A stack of four layers of electrons

Fermions with the Coulomb interaction fill parallel planes, each with density 1/(πr_s²) and a neutralizing background in that plane, with no tunnelling. In Hartree units, we bound the ground-state energy per particle, ε, for d = 1.5, 5 and 10.

Layer | Height z | Charge | r_s | Flavours | Principal masses
1 | 0 | −1 | 4 | 2 | 1, 4
2 | d | −1 | 3 | 4 | 1, 9
3 | 2d | −1 | 3 | 4 | 1
4 | 3d | −1 | 3 | 4 | 2, 10

Bounds on ε are rounded outwards (lower ones down, upper ones up). Gaps and the trial's gain come from the printed numbers.

A layer with ν flavours has kinetic energy at least t = 1/(ν m r_s²), and its Fermi sea has the exchange energy −8/(3π√ν r_s), with m the masses' geometric mean and exchange reduced by the ellipse. From above, each layer is independently a sea, a polarized sea or a crystal (a polarized determinant of Gaussians on a triangular lattice). Let x be its share of the particles.

Layer | Share x | t | Exchange | Best state | Kinetic | Potential
1 | 9/57 | 0.01562 | −0.146 | crystal | 0.0495 | −0.2296
2 | 16/57 | 0.00926 | −0.131 | crystal | 0.0777 | −0.3056
3 | 16/57 | 0.02778 | −0.141 | polarized | 0.1111 | −0.2829
4 | 16/57 | 0.00621 | −0.136 | crystal | 0.0577 | −0.3247
So Σxt = 0.01461 and ε ≤ −0.215.

From below (Onsager, Lieb–Narnhofer), smear each charge of layer i, and its background, over a ball of radius Rᵢ, and let zᵢⱼ be the layers' distances. By Newton's theorem that can only lower repulsion. The smeared energy is positive, once the self-energies 3x/(5R) are added. A sheet's potential is −2πn|z|, so unsmearing the backgrounds costs xᵢ⟨|zᵢⱼ + h − h′| − zᵢⱼ⟩/r_s,j² for each ordered pair of layers, h and h′ being heights in their balls. Within a layer that's 18xR/(35r_s²). For hollow shells 3/5 and 18/35 become 1/2 and 2/3.

d = 1.5 | 1 | 2 | 3 | 4
R | 2.7 | 2.3 | 2.2 | 2.4
R/r_s | 0.68 | 0.77 | 0.73 | 0.80
self-energy | 0.03509 | 0.07323 | 0.07656 | 0.07018
own background | 0.01370 | 0.03689 | 0.03529 | 0.03850
The overlap 3–4 (2.2 + 2.4 > 1.5) costs 0.01425, 2–3 (2.3 + 2.2 > 1.5) costs 0.01327, 1–2 (2.7 + 2.3 > 1.5) costs 0.01035, 2–4 (2.3 + 2.4 > 3) costs 0.00084 and 1–3 (2.7 + 2.2 > 3) costs 0.00070. The remaining overlap 1–4 costs less than 0.00001. So ε ≥ 0.01461 − 0.25506 − 0.12438 − 0.03942, which certifies −0.405.

d = 5 | 1 | 2 | 3 | 4
R | 4.1 | 3.2 | 3.2 | 3.2
R/r_s | 1.0 | 1.1 | 1.1 | 1.1
self-energy | 0.02311 | 0.05263 | 0.05263 | 0.05263
own background | 0.02081 | 0.05133 | 0.05133 | 0.05133
The overlap 1–2 (4.1 + 3.2 > 5) costs 0.00039, 2–3 (3.2 + 3.2 > 5) costs 0.00010 and 3–4 (3.2 + 3.2 > 5) costs 0.00010. So ε ≥ 0.01461 − 0.18100 − 0.17480 − 0.00059, which certifies −0.342.

d = 10 | 1 | 2 | 3 | 4
R | 4.3 | 3.2 | 3.2 | 3.2
R/r_s | 1.1 | 1.1 | 1.1 | 1.1
self-energy | 0.02203 | 0.05263 | 0.05263 | 0.05263
own background | 0.02182 | 0.05133 | 0.05133 | 0.05133
No two layers' balls overlap. So ε ≥ 0.01461 − 0.17992 − 0.17581, which certifies −0.342.

ε ≥ | d = 1.5 | d = 5 | d = 10
equal shells | −0.426 (R = 1.86) | −0.357 (R = 2.7) | −0.357 (R = 2.7)
unequal shells | −0.424 | −0.356 | −0.356
unequal balls | −0.405 | −0.342 | −0.342
best gap/0.230, the trial's gain over Σxt | 83% | 55% | 55%